Bounds on an excitation energy: 5 electrons in 5 orbitals of H₂N···H···AlH₂ with H1 1.71 Å from N and 1.60 Å from Al

The reacting complex H₂N···H···AlH₂, with H1 1.71 Å from N and 1.60 Å from Al, in a straight line. Bond lengths in Å: N–H4 1.01. We keep 5 electrons in 5 localized ROHF/6-31G* orbitals of the doublet, and freeze the other 20. Filled in the mean field: 1 = σ(N–H4), 2 = σ(H1–Al). Half filled: 3 = p(N). Empty: 4 = σ*(H1–Al), 5 = σ*(N–H4).
H = Σ h_pq E_pq + ½ Σ (pq|rs) (E_pq E_rs − δ_qr E_ps), where E_pq = a†_p↑ a_q↑ + a†_p↓ a_q↓. It is defined by these rounded integrals, in millihartree, with h_pq = h_qp and (pq|rs) = (qp|rs) = (rs|pq). Any others are small, and are set to zero.
h11 = −2586, h22 = −1792, h33 = −2057, h44 = −1065, h55 = −1544, h12 = −37, h13 = −53, h14 = 14, h15 = −221, h23 = −185, h24 = −228, h25 = 2, h34 = 127, h35 = −5, h45 = −3
(11|11) = 768, (11|22) = 244, (11|33) = 543, (11|44) = 218, (11|55) = 679, (22|22) = 532, (22|33) = 301, (22|44) = 463, (22|55) = 234, (33|33) = 628, (33|44) = 267, (33|55) = 506, (44|44) = 443, (44|55) = 210, (55|55) = 662
(12|12) = 2, (13|13) = 46, (14|14) = 2, (15|15) = 170, (23|23) = 37, (24|24) = 111, (34|34) = 19, (35|35) = 26, (45|45) = 2
(11|12) = 4, (11|14) = −2, (11|15) = 47, (11|23) = 76, (11|24) = 30, (11|25) = −4, (11|34) = −64, (11|35) = 6, (22|13) = 20, (22|14) = −6, (22|15) = 27, (22|23) = −44, (22|24) = 113, (22|25) = 9, (22|34) = −4, (33|12) = 4, (33|13) = 14, (33|14) = −3, (33|15) = 135, (33|23) = 86, (33|24) = 43, (33|25) = −3, (33|34) = −73, (33|35) = −5, (33|45) = 5, (44|13) = 16, (44|14) = −5, (44|15) = 25, (44|23) = −36, (44|24) = 105, (44|25) = 8, (44|34) = −2, (55|12) = 2, (55|13) = −4, (55|15) = 13, (55|23) = 69, (55|24) = 28, (55|25) = −5, (55|34) = −59, (55|35) = 3
(12|13) = 9, (12|23) = 2, (12|35) = 6, (13|14) = −8, (13|15) = 8, (13|23) = 3, (13|24) = 6, (13|25) = 5, (13|34) = −2, (13|35) = 27, (13|45) = −5, (14|15) = −2, (14|24) = −3, (14|35) = −5, (15|23) = 25, (15|24) = 5, (15|25) = −2, (15|34) = −23, (15|35) = −10, (15|45) = 3, (23|25) = −3, (23|34) = −19, (24|25) = 2, (24|34) = −18, (24|45) = 3, (25|35) = 5, (34|45) = −2, (35|45) = −5

How far is the second doublet level above the first, and what is that state made of? Answer with proved bounds. The answer is for this Hamiltonian, not the real molecule. The exact low levels and their states were computed first, by diagonalization. No proof relies on them, but they were used to pose the problem, and help to choose where to start, which bounds to try or keep and when to stop. A ket such as |2udu0⟩ is the normalized, spin-adapted configuration with those occupations n1, n2, …, where u and d are single electrons that raise and lower the running spin by ½ (Condon–Shortley phases, creators in orbital order). Numbers are shown rounded, so 0.00 need not be exactly zero, and bounds are rounded outwards. Any number whose inputs aren't all shown comes from unrounded values, and a list of the lowest or largest may stop within a tie.

Setting up
E₁ ≤ E₂ ≤ … are the levels of H on the 75 doublet configurations of 5 electrons.
Measure energies from ⟨22u00|H|22u00⟩ = 2h11 + 2h22 + h33 + (11|11) + (22|22) + 4(11|22) + 2(11|33) + 2(22|33) − 2(12|12) − (13|13) − (23|23) = −2·2586 − 2·1792 − 2057 + 768 + 532 + 4·244 + 2·543 + 2·301 − 2·2 − 46 − 37 = −6936. The mean field of |22u00⟩, F_pq = h_pq + Σ_r n_r [(pq|rr) − ½(pr|rq)], has F11 = −812, F22 = −491.5, F33 = −138, F44 = 441.5, F55 = 605, F12 = −30.5, F13 = −8, F23 = −43 and F34 = −37.5, with the rest at most 2.5 in size.
The lowest diagonal energies:
  |22u00⟩ at 0
  ⟨2u200|H|2u200⟩ = F33 − F22 + ½(33|33) − (22|33) + ½(23|23) = −138 + 491.5 + ½·628 − 301 + ½·37 = 385 (σ(H1–Al) → p(N))
  ⟨u2200|H|u2200⟩ = F33 − F11 + ½(33|33) − (11|33) + ½(13|13) = −138 + 812 + ½·628 − 543 + ½·46 = 468 (σ(N–H4) → p(N))
  |2200u⟩ at 564, |2udu0⟩ at 581

A lower bound on E₃
The bootstrap with a penalty was tried first, without success. Bounds on E₃, E₄, E₅ and E₆ were sought with four model spaces from a greedy search, and the one below was picked for a wide gap, favouring fewer states to follow. Gershgorin's theorem, with positive weights w, comes from a square (w_g c_f ± w_f c_g)² in the amplitudes of each two coupled configurations. Outside a chosen model space, it puts H above the diagonal matrix G_f = H_ff − R_f/w_f, with R_f = Σ |H_fg| w_g over the others outside. If the model space has m configurations, then by min-max level m + 1 is at least the lowest row G_f.
Take |22u00⟩ and |2u200⟩ as the model space. Equal weights give:
  |u2200⟩: 468 − (111 to |u0220⟩ + 76 to |0220u⟩ + 29 to |02udu⟩ + 250 to 28 others) = 2
  |2200u⟩: 564 − (111 to |2002u⟩ + 107 to |u2002⟩ + 46 to |0220u⟩ + 299.9 to 28 others) = 0.1
  |2udu0⟩: 581 − (170 to |0udu2⟩ + 159.8 to |220u0⟩ + 79.7 to |2uud0⟩ + 429.8 to 41 others) = −258.3
  |220u0⟩: 636 − (170 to |020u2⟩ + 160 to |2udu0⟩ + 116 to |u20ud⟩ + 441 to 31 others) = −251
The other 69 rows are at least 34. So E₃ ≥ −259. No weights can lift every row above a configuration's second-order energy, the lowest root of t = H_ff − Σ H_fg²/(H_gg − t), since each neighbour g needs w_g ≥ |H_fg| w_f/(H_gg − t). The lowest root, for |2udu0⟩, is t = 581 − 160²/(636 − t) − 80²/(637 − t) − 170²/(2471 − t) − … = 414. The true limit for weights is 353 (computed), the lowest level outside the model space if every coupling is made negative. To reach a target t, start at w = 1 and keep raising each weight to the first whole number above R_f/(H_ff − t).
Take the target t = 340, which bisection finds to be the highest multiple of 10 that weights of up to 99 reach. Eight rows fall short, the worst needing 466/128 = 3.6 for |u2200⟩, 839/241 = 3.5 for |2udu0⟩ and 887/296 = 3.0 for |220u0⟩. The weights settle at 53 for |2udu0⟩; 46 for |220u0⟩; 25 for |2uud0⟩; 17 for |u2200⟩; 10 for |2200u⟩ and |u20ud⟩; 9 for |202u0⟩; 2 to 8 for 53 more; 1 elsewhere. For example:
  |2udu0⟩: 581 − (160·46 to |220u0⟩ + 80·25 to |2uud0⟩ + 3300 to 42 others)/53 = 342
  |220u0⟩: 636 − (160·53 to |2udu0⟩ + 116·10 to |u20ud⟩ + 3980 to 32 others)/46 = 340
So E₃ ≥ 340.

Trial states for E₁ and E₂
The eigenvalues θ₁ ≤ θ₂ ≤ … of H in a trial space of selected configurations (Ritz values) bound the levels from above. Their unit vectors φ_k, with the largest coefficient positive, have residuals r_k = (H − θ_k)φ_k outside that space. Select |22u00⟩ and |2u200⟩, and follow two states. Their matrix's lower triangle:
  |22u00⟩: 0
  |2u200⟩: 0, 385
Then θ = (0.0, 385.0) and |r|² = (45600, 66900). Here φ₁ = 1.00|22u00⟩; φ₂ = 1.00|2u200⟩. Lehmann's bound is Temple's for m states at once. If level m + 1 is at least β > θ_m, then levels 1 to m are at least the eigenvalues, in order, of the matrix L_kl = θ_k δ_kl − r_k·r_l/√((β − θ_k)(β − θ_l)). With β = 340, which isn't above θ₂, there's no bound yet.
Large residuals:
  |2uud0⟩: H_ff = 637, r₁ = 15, r₂ = −86
  |2udu0⟩: H_ff = 581, r₁ = −18, r₂ = 49
  |202u0⟩: H_ff = 1010, r₁ = 0, r₂ = −63
  |20u20⟩: H_ff = 1211, r₁ = 111, r₂ = 18
  |uu20d⟩: H_ff = 1359, r₁ = 24, r₂ = −118
  |ud20u⟩: H_ff = 1193, r₁ = 21, r₂ = −68
  |02u02⟩: H_ff = 1888, r₁ = 170, r₂ = 0
  |0u202⟩: H_ff = 2237, r₁ = 0, r₂ = 170
Add all but |20u20⟩ and |ud20u⟩, the best six of these for the windows on E₁ and E₂. Then θ = (−16.6, 310.8) and |r|² = (15700, 17800). With β = 340, L11 = −16.59 − 15700/357 = −61, L22 = 310.78 − 17775/29.22 = −297.5 and L12 = −947/√(357·29.22) = −9.3. Its eigenvalues give E₁ ≥ −298 and E₂ ≥ −61. Choosing by |r₂| gives θ = (−1.9, 309.1), |r|² = (43800, 16400), E₁ ≥ −232, E₂ ≥ −120. From here, aim for a window of at most 20 on E₂ − E₁.
Large residuals:
  |220u0⟩: H_ff = 636, r₁ = −7.6, r₂ = 68
  |20u20⟩: H_ff = 1211, r₁ = 111, r₂ = 20
  |u2200⟩: H_ff = 468, r₁ = −0.41, r₂ = 26
  |ud20u⟩: H_ff = 1193, r₁ = 18, r₂ = −38
  |uudud⟩: H_ff = 1504, r₁ = 2.8, r₂ = −29
  |0uud2⟩: H_ff = 2527, r₁ = −7.1, r₂ = 59
  |0udu2⟩: H_ff = 2471, r₁ = 7.7, r₂ = −48
  |002u2⟩: H_ff = 2864, r₁ = −0.40, r₂ = 22
This step's goal is to bring the window on E₂ below 9.2. Steps of up to six configurations were tried, but the best of each size falls short of that. Add all but |uudud⟩ and |002u2⟩, the best six of these for the windows on E₁ and E₂. Then θ = (−27.0, 284.8) and |r|² = (3850, 7520). With β = 340, L11 = −27.0 − 3850/367 = −37.49, L22 = 284.8 − 7520/55.2 = 148.6 and L12 = −630/√(367·55.2) = −4.4. Its eigenvalues give E₁ ≥ −37.6 and E₂ ≥ 148. Choosing by |r₂| gives θ = (−17.0, 284.7), |r|² = (15200, 7370), E₁ ≥ −60.8, E₂ ≥ 152.4.
The largest |r| are 48 on |020u2⟩, 33 on |2u020⟩ and 27 on |u2d0u⟩. Totals above each cut:
  above 20: nine configurations, gain 2.5, 3.9, share 84%, 72%
  above 10: 17 configurations, gain 2.6, 4.9, share 90%, 89%
  above 5: 32 configurations, gain 2.8, 5.4, share 99%, 98%
  above 3: 41 configurations, gain 2.9, 5.6, share 99.5%, 99.5%
Here the gains are second-order estimates, and the shares are parts of |r|², for each state in turn. This step's goal is to bring the window on E₂ below 9.2. Of the cuts on |r| that were tried (30, 20, 10 and 5), take the highest that meets the goal. Add all above 5, and then any whose new residuals are above it, which takes the trial space from 14 to 52 configurations. Then θ = (−30.076, 279.224) and |r|² = (40.5, 152). With β = 340, L11 = −30.0764 − 40.5/370 = −30.1859, L22 = 279.224 − 152.3/60.78 = 276.718 and L12 = 25.4/√(370·60.78) = 0.17. Its eigenvalues give E₁ ≥ −30.186 and E₂ ≥ 276.71.

Result
E₂ lies in [276.71, 279.224] and E₁ lies in [−30.186, −30.076]. So the excitation energy, E₂ − E₁, is between 276.71 + 30.076 = 306.786 and 279.224 + 30.186 = 309.41, or in [8.348, 8.420] eV. Diagonalization gives E₂ − E₁ = 309.20 (computed).

The state of E₂
Here φ₁ = 0.99|22u00⟩ − 0.09|20u20⟩ − 0.09|02u02⟩ + 0.04|2udu0⟩ + …; φ₂ = 0.81|2u200⟩ − 0.37|2udu0⟩ + 0.31|2uud0⟩ − 0.26|220u0⟩ + …. As E₁ ≤ −30.076 and E₃ ≥ 340, every other level is at least 60.7 from θ₂. The part of φ₂ on those levels is then at most |r| over that distance, so φ₂ is within arcsin(12.3/60.78) = 0.21 radians of the true state. Angles obey the triangle inequality, so in the true state these configurations have the weights:
  |2u200⟩: cos²(arccos 0.807 ± 0.21), in [0.44, 0.84]
  |2udu0⟩: cos²(arccos 0.370 ± 0.21), in [0.02, 0.31]
  |2uud0⟩: cos²(arccos 0.310 ± 0.21), in [0.01, 0.26]

A second case: 4 electrons in a singlet, with the same Hamiltonian

How far is the second singlet level above the first, and what is that state made of? Answer with proved bounds. Again the exact levels and states were used to pose the problem, and help to choose where to start, which bounds to try or keep and when to stop.

Setting up
E₁ ≤ E₂ ≤ … are the levels of H on the 50 singlet configurations of 4 electrons.
Measure energies from ⟨22000|H|22000⟩ = 2h11 + 2h22 + (11|11) + (22|22) + 4(11|22) − 2(12|12) = −2·2586 − 2·1792 + 768 + 532 + 4·244 − 2·2 = −6484. The mean field of |22000⟩ has F11 = −1332, F22 = −774, F33 = −452, F44 = 184, F55 = 112, F12 = −33, F13 = −15, F15 = −120, F23 = −86 and F24 = −55, with the rest at most 3 in size.
The lowest diagonal energies:
  |22000⟩ at 0
  ⟨2ud00|H|2ud00⟩ = F33 − F22 − (22|33) + 2(23|23) = −452 + 774 − 301 + 2·37 = 95 (σ(H1–Al) → p(N))
  ⟨u2d00|H|u2d00⟩ = F33 − F11 − (11|33) + 2(13|13) = −452 + 1332 − 543 + 2·46 = 429 (σ(N–H4) → p(N))

A lower bound on E₃
Bounds on E₃, E₄, E₅ and E₆ were sought with four model spaces from a greedy search, and the one below was picked for a wide gap, favouring fewer states to follow.
Take |22000⟩ and |2ud00⟩ as the model space. Equal weights give:
  |u2d00⟩: 429 − (111 to |u0d20⟩ + 85 to |ud200⟩ + 47 to |u20d0⟩ + 232 to 23 others) = −46
  |ud200⟩: 471 − (93 to |u02d0⟩ + 85 to |u2d00⟩ + 49 to |0u20d⟩ + 349 to 24 others) = −105
  |2u0d0⟩: 717 − (170 to |0u0d2⟩ + 149.4 to |uu0dd⟩ + 96 to |20ud0⟩ + 489.4 to 27 others) = −188
The other 45 rows are at least 8. So E₃ ≥ −188. The lowest root, for |u2d00⟩, is t = 429 − 85²/(471 − t) − 111²/(1692 − t) − 43²/(943 − t) − … = 351. The true limit for weights is 312 (computed).
Take the target t = 280, which bisection finds to be the highest multiple of 20 that weights of up to 20 reach. 10 rows fall short, the worst needing 475/149 = 3.2 for |u2d00⟩, 576/191 = 3.0 for |ud200⟩ and 905/437 = 2.1 for |2u0d0⟩. The weights settle at 19 for |u2d00⟩; 17 for |ud200⟩; 7 for |2u0d0⟩; 6 for |20200⟩ and |20ud0⟩; 5 for |2u00d⟩ and |udud0⟩; 2 to 4 for 26 more; 1 elsewhere. For example:
  |u2d00⟩: 429 − (85·17 to |ud200⟩ + 111·3 to |u0d20⟩ + 936 to 24 others)/19 = 286
  |ud200⟩: 471 − (85·19 to |u2d00⟩ + 93·4 to |u02d0⟩ + 1183 to 25 others)/17 = 285
So E₃ ≥ 280.

Trial states for E₁ and E₂
Select |22000⟩ and |2ud00⟩, and follow two states. Their matrix's lower triangle:
  |22000⟩: 0
  |2ud00⟩: −121.62, 95
Then θ = (−83.1, 178.1) and |r|² = (66200, 80400). Here φ₁ = 0.83|22000⟩ + 0.56|2ud00⟩; φ₂ = 0.83|2ud00⟩ − 0.56|22000⟩. With β = 280, L11 = −83.07 − 66200/363 = −265, L22 = 178.1 − 80400/102 = −610 and L12 = 12900/√(363·102) = 67. Its eigenvalues give E₁ ≥ −623 and E₂ ≥ −253. From here, aim for a window of at most 2 on E₂ − E₁.
Large residuals:
  |2u0d0⟩: H_ff = 717, r₁ = −0.83·78 + 0.56·3 = −63, r₂ = 46
  |20ud0⟩: H_ff = 718, r₁ = −81, r₂ = −0.826·144 = −119
  |20020⟩: H_ff = 1261, r₁ = 77, r₂ = −0.564·111 − 0.83·25.5 = −84
  |u200d⟩: H_ff = 1105, r₁ = −115, r₂ = 0.56·170 + 0.83·44 = 132
  |uud0d⟩: H_ff = 1110.5, r₁ = 1.7, r₂ = −0.83·48 − 0.56·35 = −59
  |02002⟩: H_ff = 1942, r₁ = 0.826·170 = 140, r₂ = −96
  |0ud02⟩: H_ff = 2001, r₁ = 96, r₂ = 0.826·170 = 140
This step's goal is to bring the window on E₁ below 0.92. Steps of up to six configurations were tried, but the best of each size falls short of that, so settle for a smaller one. Add all but |2u0d0⟩ and |uud0d⟩, the best five of these for the windows on E₁ and E₂. Then θ = (−118.9, 119.4) and |r|² = (11500, 9570). With β = 280, L11 = −118.87 − 11490/399 = −147.67, L22 = 119.4 − 9570/160.6 = 59.8 and L12 = 221/√(399·160.6) = 0.87. Its eigenvalues give E₁ ≥ −147.7 and E₂ ≥ 59.
Large residuals:
  |2u0d0⟩: H_ff = 717, r₁ = −65, r₂ = 19
  |20200⟩: H_ff = 674, r₁ = 55, r₂ = 13
  |u2d00⟩: H_ff = 429, r₁ = 3.5, r₂ = 38
  |uud0d⟩: H_ff = 1110.5, r₁ = −6.2, r₂ = −38
  |u020d⟩: H_ff = 1743, r₁ = 22, r₂ = 21
  |u002d⟩: H_ff = 2368, r₁ = 15, r₂ = −33
  |02200⟩: H_ff = 1076, r₁ = 33, r₂ = −38
  |00ud2⟩: H_ff = 2626, r₁ = 23, r₂ = 43
This step's goal is to bring the window on E₂ below 0.92. Steps of up to six configurations were tried, but the best of each size falls short of that. Add all but |u020d⟩ and |u002d⟩, the best six of these for the windows on E₁ and E₂. Then θ = (−128.6, 110.3) and |r|² = (3390, 2990). With β = 280, L11 = −128.6 − 3390/409 = −136.9, L22 = 110.28 − 2995/169.7 = 92.6 and L12 = 27.3/√(409·169.7) = 0.10. Its eigenvalues give E₁ ≥ −137.0 and E₂ ≥ 92.6. Choosing by |r₂| gives θ = (−120.4, 110.4), |r|² = (9080, 1920), E₁ ≥ −143.1, E₂ ≥ 99.0.
The largest |r| are 32 on |u002d⟩, 26 on |udu0d⟩ and 20 on |u020d⟩. Totals above each cut:
  above 20: three configurations, gain 0.90, 0.86, share 35%, 52%
  above 10: 14 configurations, gain 1.9, 1.7, share 90%, 89%
  above 5: 22 configurations, gain 2.1, 1.9, share 98%, 97%
  above 2: 31 configurations, gain 2.2, 1.9, share 99.8%, 99.6%
This step's goal is to bring the window on E₂ below 0.92. Of the cuts on |r| that were tried (30, 20, 10 and 5), take the highest that meets the goal. Add all above 5, and then any whose new residuals are above it, which takes the trial space from 13 to 36 configurations. Then θ = (−130.746, 108.448) and |r|² = (46.8, 104). With β = 280, L11 = −130.746 − 46.8/411 = −130.860, L22 = 108.4481 − 104.36/171.55 = 107.8398 and L12 = 18.9/√(411·171.55) = 0.071. Its eigenvalues give E₁ ≥ −130.861 and E₂ ≥ 107.83.

Result
E₂ lies in [107.83, 108.449] and E₁ lies in [−130.861, −130.746]. So the excitation energy, E₂ − E₁, is between 107.83 + 130.746 = 238.576 and 108.449 + 130.861 = 239.31, or in [6.491, 6.512] eV. Diagonalization gives E₂ − E₁ = 239.15 (computed).

The state of E₂
Here φ₁ = 0.82|22000⟩ + 0.54|2ud00⟩ + 0.09|20ud0⟩ + 0.09|u200d⟩ + …; φ₂ = 0.80|2ud00⟩ − 0.54|22000⟩ + 0.18|20ud0⟩ − 0.11|u2d00⟩ + …. As E₁ ≤ −130.746 and E₃ ≥ 280, every other level is at least 171 from θ₂. The part of φ₂ on those levels is then at most |r| over that distance, so φ₂ is within arcsin(10.2/171.6) = 0.06 radians of the true state. Angles obey the triangle inequality, so in the true state these configurations have the weights:
  |2ud00⟩: cos²(arccos 0.797 ± 0.06), in [0.57, 0.70]
  |22000⟩: cos²(arccos 0.536 ± 0.06), in [0.23, 0.35]
  |20ud0⟩: cos²(arccos 0.184 ± 0.06), in [0.01, 0.06]